Temple's bound for HeH₇⁸⁺ as a piece of the face-centred cubic lattice

Nuclei 1–8, of charges 2, 1, 1, 1, 1, 1, 1, 1, are fixed at (0,0,2), (1,1,0), (1,1,2), (1,2,1), (2,1,1), (2,2,2), (2,3,1) and (3,2,1), in units of 1/√2. An electron in ℝ³, at distances r₁, …, r₈ from them, has H = −½Δ − 2/r₁ − 1/r₂ − … − 1/r₈ in atomic units. We enclose its ground energy E from a trial function's mean ⟨H⟩ and variance σ².

Bounds are rounded outwards (lower ones down, upper ones up), and gaps come from the printed numbers. Each basis's ⟨H⟩ and Eckart's numerator are rounded up, and ρ and Eckart's denominator down.

The point group Cs makes the sites within {4,5} and {7,8} equivalent. The distances, which the sums use unrounded, are
site | to 1 | to 2 | to 3 | to 4 | to 5 | to 6 | to 7 | to 8 | others' charge/distance, summed | ⟨H⟩ in its 1s orbital
1 | 0 | 1.73 | 1 | 1.73 | 1.73 | 2 | 2.65 | 2.65 | 3.99 | −5.92
2 | 1.73 | 0 | 1.41 | 1 | 1 | 1.73 | 1.73 | 1.73 | 5.59 | −5.20
3 | 1 | 1.41 | 0 | 1 | 1 | 1 | 1.73 | 1.73 | 6.86 | −5.81
4 | 1.73 | 1 | 1 | 0 | 1 | 1 | 1 | 1.41 | 6.86 | −5.81
6 | 2 | 1.73 | 1 | 1 | 1 | 0 | 1 | 1 | 6.58 | −5.62
7 | 2.65 | 1.73 | 1.73 | 1 | 1.41 | 1 | 0 | 1 | 5.62 | −5.09

The ground state has no node, so the group leaves it unchanged, and all trial functions below are invariant too. If ρ is at most the next level of that symmetry, then ⟨(H−E)(H−ρ)⟩ ≥ 0, so E ≥ ⟨H⟩ − σ²/(ρ − ⟨H⟩) once ⟨H⟩ < ρ. Birman–Schwinger with N Sturmian shells on each of the 8 sites and a bounded tail certifies these floors under the first three such levels:
N | lowest | second | third | time
2 | −9.49 | −8.48 | −7.33 | 40 ms
4 | −7.66 | −6.60 | −5.59 | 60 ms
6 | −7.60 | −6.29 | −5.43 | 0.2 s
8 | −7.59 | −6.24 | −5.42 | 1.0 s
9 | −7.587 | −6.227 | −5.408 | 2.0 s
So take ρ = −6.23.

As a first trial function u, add up
3e^(−3r₁²);
−e^(−0.4r₂²) + 3e^(−3r₂²);
e^(−0.4r₃²) + 9e^(−3r₃²);
e^(−0.4rᵢ²) + 10e^(−3rᵢ²) for i = 4,5;
8e^(−3r₆²);
4e^(−3rᵢ²) for i = 7,8.
With T = −½Δ and V = T − H, normalized u has ⟨T⟩ = 1.71, ⟨V⟩ = 9.11, ‖Tu‖² = 7.54, 2⟨Tu,Vu⟩ = 37.72 and ⟨V²⟩ = 88.14. So ⟨H⟩ is in [−7.40, −7.39] and σ² = ‖Hu‖² − ⟨H⟩² ≈ 7.54 − 37.72 + 88.14 − 54.76, from unrounded integrals, is at most 3.22, which gives E ≥ −7.40 − 3.22/1.16 ≥ −10.2.

Now give each site Gaussians with exponents 0.08×2.5ʲ, j = 0–31 for s, 1–10 for p, 1–6 for d and 2–4 for f, and keep their combinations of that symmetry; the interval integrals take 32 s. Temple uses the Ritz vector, and Lehmann's bound is Temple's maximized over the basis, which grows in j or in angular momentum, whichever gives the smaller σ². The split is the percentage of σ² within 0.06 of a site, from 0.06 to 0.6, and beyond 0.6 (uncertified).
basis | size | ⟨H⟩ | σ² ≤ | split | Temple | Lehmann | its gap/(−E)
s, j≤3 | 24 | −7.456 | 2.37 | 32/50/18 | −9.39 | −9.29 | 24%
s, j≤6 | 42 | −7.518 | 1.30 | 53/33/14 | −8.53 | −8.43 | 12%
s, j≤10 | 66 | −7.520 | 0.660 | 22/52/26 | −8.04 | −7.98 | 6.1%
sp, j≤10 | 206 | −7.581 | 0.165 | 88/8/4 | −7.71 | −7.69 | 1.4%
sp, j≤15 | 236 | −7.5813 | 0.0350 | 49/34/17 | −7.608 | −7.603 | 0.29%
spd, j≤15 | 368 | −7.5822 | 0.0158 | 98/1/1 | −7.594 | −7.593 | 0.14%
spd, j≤20 | 398 | −7.58220 | 0.00193 | 81/12/7 | −7.5837 | −7.5836 | 0.018%
spd, j≤25 | 428 | −7.582203 | 0.000544 | 34/42/24 | −7.58261 | −7.58254 | 0.0044%
spdf, j≤25 | 518 | −7.582211 | 0.000225 | 73/20/7 | −7.58238 | −7.58238 | 0.0022%
spdf, j≤31 | 554 | −7.5822118 | 7.68×10⁻⁵ | 21/59/20 | −7.582269 | −7.582265 | 0.00070%
In the last row Temple's bound is 7.68×10⁻⁵/1.35 ≈ 5.7×10⁻⁵ under ⟨H⟩, and beats the Sturmian floor −7.587.

Raising the top exponent from 74506 to 7.3×10⁶ divides σ² by 8.2 and lifts Temple's bound by 0.010, while the unrounded ⟨H⟩ moves by 8×10⁻⁹. A missing cusp costs variance in proportion to (charge × ψ)² at the site. The best ψ has |ψ| = 0.33 at {1}, |ψ| = 0.30 at {2}, |ψ| = 0.62 at {3}, |ψ| = 0.68 at {4,5}, |ψ| = 0.57 at {6} and |ψ| = 0.29 at {7,8}, which, counting every site, predicts shares of 19%, 4%, 16%, 40%, 14% and 7% (rounded to total 100%); within 0.06 of the sites, the row spd, j≤15 has 19%, 4%, 17%, 39%, 14% and 7%.

Leaving out some of the 554 functions moves the two unrounded bounds as follows:
left out | ⟨H⟩ rises by | Lehmann falls by
j>10 | 7.3×10⁻⁶ | 0.098
exponents up to 0.2 | 5.9×10⁻⁸ | 7.9×10⁻⁷
p | 0.00050 | 0.017
d | 0.00025 | 0.0039
f | 8.2×10⁻⁶ | 0.00017
those on {1} | 0.0052 | 0.0028
those on {2} | 0.0013 | 0.039
those on {3} | 0.0049 | 0.037
those on {4,5} | 0.012 | 0.22
those on {6} | 0.0034 | 0.047
those on {7,8} | 0.0028 | 0.013

The second level's floor from N = 2, −8.48, is under E itself and can't serve as ρ. With ρ = −6.6 from N = 4, Temple's last gap would be 7.8×10⁻⁵ in place of 5.7×10⁻⁵. Lehmann's method with two levels under ρ = −5.41 gives E ≥ −7.582245. Its floor for the second level of this symmetry, with the second Ritz value, puts that level in [−6.20151, −6.20133], which is [1.38070, 1.38092] above E. By Eckart's inequality, at most (⟨H⟩ − E)/(ρ − E) ≤ 3.4×10⁻⁵/1.35 ≤ 2.6×10⁻⁵ of the last Ritz vector's squared norm lies outside the true state. Altogether −7.582245 ≤ E ≤ −7.5822118.